CO¹³⁺ at a bond length of 1, lowest δ state: bounding the mean square of z from both sides by a moment bootstrap

An electron moves around two fixed nuclei on the z axis: A, of charge 8, at z = −0.5, and B, of charge 6, at z = 0.5. Its distances are a from A and b from B. E is the lowest level with angular momentum 2 about the z axis. In atomic units, without the constant Coulomb energy between A and B,
  H = −∇²/2 + V, with V = −8/a − 6/b.
Take it as known from a trial state that E ≤ −8.30482. The trial state's other means are not bounds, however. The task is to bound the mean square of z in the exact state, without a basis set.

Use the prolate spheroidal coordinates λ = a + b and μ = a − b, and let p = λ² − μ², so that λ ≥ 1, −1 ≤ μ ≤ 1 and V = 4μ/p − 28λ/p. The lowest state is unique and has no nodes beyond those that its symmetry forces, so it is χ times a function of λ and μ, where χ = (x + iy)². As ∇²χ = 0, ∇²(χf) = χΔf, where Δf = ∇²f + 2∇χ·∇f/χ. Then
  |∇λ|² = 4(λ² − 1)/p, |∇μ|² = 4(1 − μ²)/p, ∇λ·∇μ = 0, Δλ = 24λ/p, Δμ = −24μ/p.
The quantity to bound is the mean of O = λ²μ²/4. In the trial state, which comes from a large variational calculation, this mean is about 0.23 (computed).

Let ψ be the lowest state, ⟨X⟩ the mean of X with weight |ψ|², and g = ∇ ln(ψ/χ). For any function f, ⟨f(H − E)⟩ = 0, which after integrating by parts reads
  ⟨f|g|²/2 + f(V − E) − Δf/4⟩ = 0.
For any vector field Y, integrating by parts gives
  ⟨Y·g + div Y/2⟩ = 0,
where div includes the weight |χ|², so that div(h∇v) = ∇h·∇v + hΔv. Here Y and ∇f must stay bounded near the charges, have no jumps, and grow at most like a power, so that no boundary term is left. The bootstrap keeps a few of these identities, forgets that they come from a wave function, and allows any probability distribution of the configuration and of g that satisfies them. The bound is the most extreme mean of any allowed distribution. An identity that this distribution already satisfies can't improve it alone. One that it violates may not either, if other distributions tie with it. To prove a bound, add the identities with multipliers, so that f and Y become sums. Completing the square in g gives
  ⟨f(V − E) − Δf/4 + div Y/2 − |Y|²/(2f)⟩ ≤ 0, provided that f ≥ 0.
As f ≥ 0, this stays true with E raised to −8.30482. Call the function in these brackets U. Then if O + U ≥ C everywhere, ⟨O⟩ ≥ C, and if O − U ≤ C everywhere, ⟨O⟩ ≤ C. “Proved” means that this was verified rigorously for all configurations by Bernstein subdivision. Proved bounds are rounded outwards. Limits are for ε → 0⁺, and a vanishing probability can still add to a mean that is large there. The distributions are rounded, so they meet even the kept identities only to within about 3% of their terms.

Each round scans a list of 26 simple identities for single additions, taking each f with its matching Y. It also looks for groups, by adding all the identities up to some degree and, if they gain, dropping the least useful in turn. It sets aside additions that gain too little, are numerically doubtful, or would bring more than 6 new identities or 14 in all. Of the rest it keeps the one with the largest estimate of ln(old gap/new gap)/(n + 1), even if another has a better bound. Here n is the number of identities added, and the gap is to the trial state's mean of O. Any other additions shown are picked afterwards, and only if their bounds are worse and don't nearly tie. The tests on the distributions also come afterwards, and play no part in the choice.

First the lower bound. Start with (1) and (2):
  (1) f = 1: ⟨|g|²⟩/2 + 4⟨μ/p⟩ − 28⟨λ/p⟩ − E = 0.
  (2) Y = ∇λ: ⟨∇λ·g⟩ + 12⟨λ/p⟩ = 0.
These alone give nothing beyond the range of O itself (computed).

Round 1. Some of the candidate identities:
  (3) Y = μ∇λ: ⟨μ∇λ·g⟩ + 12⟨λμ/p⟩ = 0.
  (4) f = μ: ⟨μ|g|²⟩/2 + 6⟨μ/p⟩ − 28⟨λμ/p⟩ + 4⟨μ²/p⟩ − E⟨μ⟩ = 0.
  (5) Y = ∇μ: ⟨∇μ·g⟩ − 12⟨μ/p⟩ = 0.
  (6) Y = μ∇μ: ⟨μ∇μ·g⟩ + 2⟨1/p⟩ − 14⟨μ²/p⟩ = 0.
  (7) f = λ: ⟨λ|g|²⟩/2 − 6⟨λ/p⟩ − 28⟨λ²/p⟩ + 4⟨λμ/p⟩ − E⟨λ⟩ = 0.
  (8) f = μ²: ⟨μ²|g|²⟩/2 − 2⟨1/p⟩ + 14⟨μ²/p⟩ − 28⟨λμ²/p⟩ + 4⟨μ³/p⟩ − E⟨μ²⟩ = 0.
  (9) Y = μ²∇μ: ⟨μ²∇μ·g⟩ + 4⟨μ/p⟩ − 16⟨μ³/p⟩ = 0.
  (10) f = λ²: ⟨λ²|g|²⟩/2 + 2⟨1/p⟩ − 14⟨λ²/p⟩ − 28⟨λ³/p⟩ + 4⟨λ²μ/p⟩ − E⟨λ²⟩ = 0.
Adding identities to those kept so far would give (computed):
  (3): no gain (meaning under about 1% of what is left to gain)
  (3) and (4): no gain
  (5), (6), (7), (8), (9) and (10): ⟨O⟩ ≥ 0.166
  (5): no gain
  (6): no gain
Keep (5), (6), (7), (8), (9) and (10). Leaving one of them out would give, for example (computed):
  (5), (6), (7), (8) and (10) alone: ⟨O⟩ ≥ 0.115
  (5), (6), (7), (8) and (9) alone: ⟨O⟩ ≥ 0.082
With f = 1.99 − 0.155λ + 0.02λ² − 0.26μ² and Y = 3.21∇λ + (0.655 − 0.95μ − 0.17μ²)∇μ, ⟨O⟩ ≥ 0.164 is proved.
The allowed distribution with the smallest ⟨O⟩ is about this one (computed), which no wave function has:
  probability 0.35 at λ = 1.63, μ = −0.36 (0.64 from A), with g = −1.83∇λ − 0.555∇μ
  probability 0.33 at λ = 3.13, μ = 0.03 (1.6 from B), with g = −1.89∇λ − 0.37∇μ
  probability 0.27 at λ = 2.05, μ = 0.46 (0.80 from B), with g = −1.89∇λ − 0.11∇μ
  probability 0.05 at λ = 2.46, μ = −1 (on the axis, 0.73 from A), with g = −2.18∇λ − 0.976∇μ

Round 2. Some of the candidate identities, tested on this distribution with E = −8.30482:
  (3) as above.
    Here the left side is 0.220 − 0.464 ≈ −0.244.
  (11) f = λμ²: ⟨λμ²|g|²⟩/2 − 2⟨λ/p⟩ + 8⟨λμ²/p⟩ − 28⟨λ²μ²/p⟩ + 4⟨λμ³/p⟩ − E⟨λμ²⟩ = 0.
    Here the left side is 2.19 − 0.99 + 0.66 − 4.71 − 0.09 + 2.62 ≈ −0.32.
  (12) Y = λ∇μ: ⟨λ∇μ·g⟩ − 12⟨λμ/p⟩ = 0.
    Here the left side is −0.640 + 0.464 ≈ −0.176.
  (13) Y = λ∇λ: ⟨λ∇λ·g⟩ + 14⟨λ²/p⟩ − 2⟨1/p⟩ = 0.
    Here the left side is −14.2 + 14.6 − 0.5 ≈ −0.1.
  (14) Y = λμ∇μ: ⟨λμ∇μ·g⟩ + 2⟨λ/p⟩ − 14⟨λμ²/p⟩ = 0.
    Here the left side is 0.13 + 0.99 − 1.16 ≈ −0.04.
Adding identities to those kept so far would give (computed):
  (3): ⟨O⟩ ≥ 0.168
  (12): ⟨O⟩ ≥ 0.169
  (14): ⟨O⟩ ≥ 0.169
  (11) and (13): ⟨O⟩ ≥ 0.185
Keep (11) and (13). Leaving one of them out would give, for example (computed):
  (11) alone: ⟨O⟩ ≥ 0.178
  (13) alone: ⟨O⟩ ≥ 0.169
With f = 1.8487 − 0.014λ + 0.014λ² + 0.011μ² − 0.09λμ² and Y = (3.11 + 0.2λ)∇λ + (0.69 − 0.9μ − 0.13μ²)∇μ, ⟨O⟩ ≥ 0.184 is proved.
The allowed distribution with the smallest ⟨O⟩ is about this one (computed), which no wave function has:
  probability 0.385 at λ = 2.94, μ = −0.05 (1.4 from A), with g = −1.92∇λ − 0.38∇μ
  probability 0.33 at λ = 1.71, μ = −0.45 (0.63 from A), with g = −1.88∇λ − 0.582∇μ
  probability 0.24 at λ = 1.72, μ = 0.39 (0.67 from B), with g = −1.87∇λ − 0.17∇μ
  probability 0.04 at λ = 3.1, μ = −1 (on the axis, 1.1 from A), with g = −2.23∇λ − 0.873∇μ
  probability 0.005 at λ = 3.1, μ = 1 (on the axis, 1.1 from B), with g = −2.23∇λ + 0.2∇μ

Round 3. Some of the candidate identities, tested on this distribution with E = −8.30482:
  (3) as above.
    Here the left side is 0.744 − 0.661 ≈ 0.083.
  (15) Y = μ²∇λ: ⟨μ²∇λ·g⟩ + 12⟨λμ²/p⟩ = 0.
    Here the left side is −0.954 + 0.971 ≈ 0.017.
  (16) f = λμ: ⟨λμ|g|²⟩/2 + 4⟨λμ²/p⟩ − 28⟨λ²μ/p⟩ − E⟨λμ⟩ = 0.
    Here the left side is −1.98 + 0.32 + 3.34 − 2.14 ≈ −0.46.
  (14) as above.
    Here the left side is 0.15 + 1.00 − 1.13 ≈ 0.02.
  (17) Y = λμ∇λ: ⟨λμ∇λ·g⟩ + 14⟨λ²μ/p⟩ − 2⟨μ/p⟩ = 0.
    Here the left side is 1.86 − 1.67 + 0.06 ≈ 0.25.
  (12) as above.
    Here the left side is −0.668 + 0.661 ≈ −0.007.
Adding identities to those kept so far would give (computed):
  (3): no gain
  (14), (15), (16) and (17): ⟨O⟩ ≥ 0.197
  (12): no gain
Keep (14), (15), (16) and (17). Leaving one of them out would give, for example (computed):
  (14), (15) and (16) alone: ⟨O⟩ ≥ 0.190
  (15), (16) and (17) alone: ⟨O⟩ ≥ 0.187
With f = 1.5935 − 0.057λ + 0.013λ² + 0.089λμ + 0.119μ² − 0.125λμ² and Y = (2.729 + 0.08λ + 0.18λμ − 0.25μ²)∇λ + (0.638 − 1.762μ + 0.6λμ − 0.2μ²)∇μ, ⟨O⟩ ≥ 0.196 is proved.

Now the upper bound. Start with (1) and (2).
No bound is found with these alone, so the search first adds (10) and (18):
  (18) Y = λ²∇λ: ⟨λ²∇λ·g⟩ + 16⟨λ³/p⟩ − 4⟨λ/p⟩ = 0.
With f = 0.07λ² − 0.068 and Y = (0.09λ² − 0.006)∇λ, ⟨O⟩ ≤ 2.5 is proved.
The allowed distribution with the largest ⟨O⟩ is about this one (computed), which no wave function has:
  probability 0.987 at λ = 3.14, μ = −1 (on the axis, 1.1 from A), with g = −1.42∇λ
  probability 0.013 at λ = 1.04, μ = −1 (on the axis, 0.020 from A), with g = −11.8∇λ

Round 1. Some of the candidate identities, tested on this distribution with E = −8.30482:
  (6) as above.
    Here the left side is 0 + 0.54 − 3.79 ≈ −3.25.
  (4) as above.
    Here the left side is −7.6 − 1.6 + 14.4 + 1.1 − 8.3 ≈ −2.0.
  (3) as above.
    Here the left side is 6.22 − 6.19 ≈ 0.03.
  (7) as above.
    Here the left side is 16.3 − 3.1 − 35.6 − 2.1 + 25.9 ≈ 1.4.
  (13) as above.
    Here the left side is −18.2 + 17.8 − 0.5 ≈ −0.9.
  (5) as above.
    Here the left side is 0 + 3.25 ≈ 3.25.
  (14) as above.
    Here the left side is 0 + 1.03 − 7.22 ≈ −6.19.
Adding identities to those kept so far would give (computed):
  (6): ⟨O⟩ ≤ 1.21
  (3) and (4): no gain
  (7) and (13): ⟨O⟩ ≤ 2.12
  (5): no gain
  (14): ⟨O⟩ ≤ 0.91
Keep (14). With f = 0.17 + 0.07λ² and Y = (0.5 + 0.09λ²)∇λ − 0.5λμ∇μ, ⟨O⟩ ≤ 0.92 is proved.
The allowed distribution with the largest ⟨O⟩ is about this one (computed), which no wave function has:
  probability 0.8 at λ = 1.86, μ = −0.32 (0.77 from A), with g = −1.97∇λ − 0.722∇μ
  probability 0.2 at λ = 4.1, μ = −1 (on the axis, 1.6 from A), with g = −1.49∇λ − 1.52∇μ

Round 2. Some of the candidate identities, tested on this distribution with E = −8.30482:
  (13) as above.
    Here the left side is −13.5 + 14.5 − 0.5 ≈ 0.5.
  (3) as above.
    Here the left side is 2.67 − 2.32 ≈ 0.35.
  (5) as above.
    Here the left side is −0.62 + 1.07 ≈ 0.45.
Adding identities to those kept so far would give (computed):
  (13): ⟨O⟩ ≤ 0.81
  (3): ⟨O⟩ ≤ 0.87
  (5): ⟨O⟩ ≤ 0.72
  (5) and (13): ⟨O⟩ ≤ 0.62
Keep (5) and (13). With f = 1.335 + 0.046λ² and Y = (2 + 0.5λ − 0.03λ²)∇λ + (0.5 − 0.84λμ)∇μ, ⟨O⟩ ≤ 0.64 is proved.
The allowed distribution with the largest ⟨O⟩ is about this one (computed), which no wave function has:
  probability 0.846 at λ = 2.12, μ = −0.27 (0.93 from A), with g = −1.9∇λ − 0.636∇μ
  probability 0.13 at λ = 4.1, μ = −1 (on the axis, 1.6 from A), with g = −1.68∇λ − 1.87∇μ
  probability 0.018 at λ = 1, μ = −0.43 (between A and B, 0.29 from A), with g = −1.79∇λ − 0.624∇μ
  probability 0.006 at λ = 1, μ = 0.9 (between A and B, 0.050 from B), with g = −1.79∇λ + 0.19∇μ

Round 3. Some of the candidate identities, tested on this distribution with E = −8.30482:
  (19) Y = λμ²∇λ: ⟨λμ²∇λ·g⟩ + 14⟨λ²μ²/p⟩ − 2⟨μ²/p⟩ = 0.
    Here the left side is −4.37 + 3.23 − 0.10 ≈ −1.24.
  (7) as above.
    Here the left side is 13.6 − 3.0 − 29.5 − 0.5 + 19.5 ≈ 0.1.
  (6) as above.
    Here the left side is 0.145 + 0.506 − 0.726 ≈ −0.075.
Adding identities to those kept so far would give (computed):
  (19): ⟨O⟩ ≤ 0.45
  (7): no gain
  (6): ⟨O⟩ ≤ 0.59
Keep (19). With f = 0.263 + 0.062λ² and Y = (0.4 + 0.18λ + 0.09λ² − 0.24λμ²)∇λ + (0.14 − 0.43λμ)∇μ, ⟨O⟩ ≤ 0.46 is proved.
The allowed distribution with the largest ⟨O⟩ is about this one (computed), which no wave function has:
  probability 0.939 at λ = 2.19, μ = −0.4 (0.90 from A), with g = −2.04∇λ − 0.922∇μ
  probability 0.023 at λ = 6.5, μ = −1 (on the axis, 2.8 from A), with g = −1.32∇λ − 1.02∇μ
  probability 0.023 at λ = 1, μ = −0.57 (between A and B, 0.22 from A), with g = −1.82∇λ − 1.18∇μ
  probability 0.015 at λ = 1, μ = 0.84 (between A and B, 0.080 from B), with g = −1.54∇λ + 0.681∇μ
  probability 0.06ε² at λ = 1/ε + 1, μ = 1 (far away, on the axis, on the side of B), with g = −1.45∇λ

Round 4. Some of the candidate identities, tested on this distribution with E = −8.30482:
  (17) as above.
    Here the left side is 6.29 − 5.44 + 0.12 ≈ 0.97.
  (9) as above.
    Here the left side is −0.107 − 0.233 − 0.166 ≈ −0.506.
  (6) as above.
    Here the left side is 0.35 + 0.58 − 1.12 ≈ −0.19.
  (3) as above.
    Here the left side is 2.63 − 1.89 ≈ 0.74.
  (7) as above.
    Here the left side is 15.2 − 3.2 − 30.2 − 0.6 + 18.6 ≈ −0.2.
Adding identities to those kept so far would give (computed):
  (17): ⟨O⟩ ≤ 0.438
  (9): ⟨O⟩ ≤ 0.411
  (6): ⟨O⟩ ≤ 0.346
  (3): ⟨O⟩ ≤ 0.403
  (7): ⟨O⟩ ≤ 0.421
Keep (6). With f = 1.52 + 0.0504λ² and Y = (2.54 + 0.3λ + 0.06λ² − 0.27λμ²)∇λ + (0.7 − 1.3μ − 0.11λμ)∇μ, ⟨O⟩ ≤ 0.351 is proved.

Together, 0.196 ≤ ⟨O⟩ ≤ 0.351.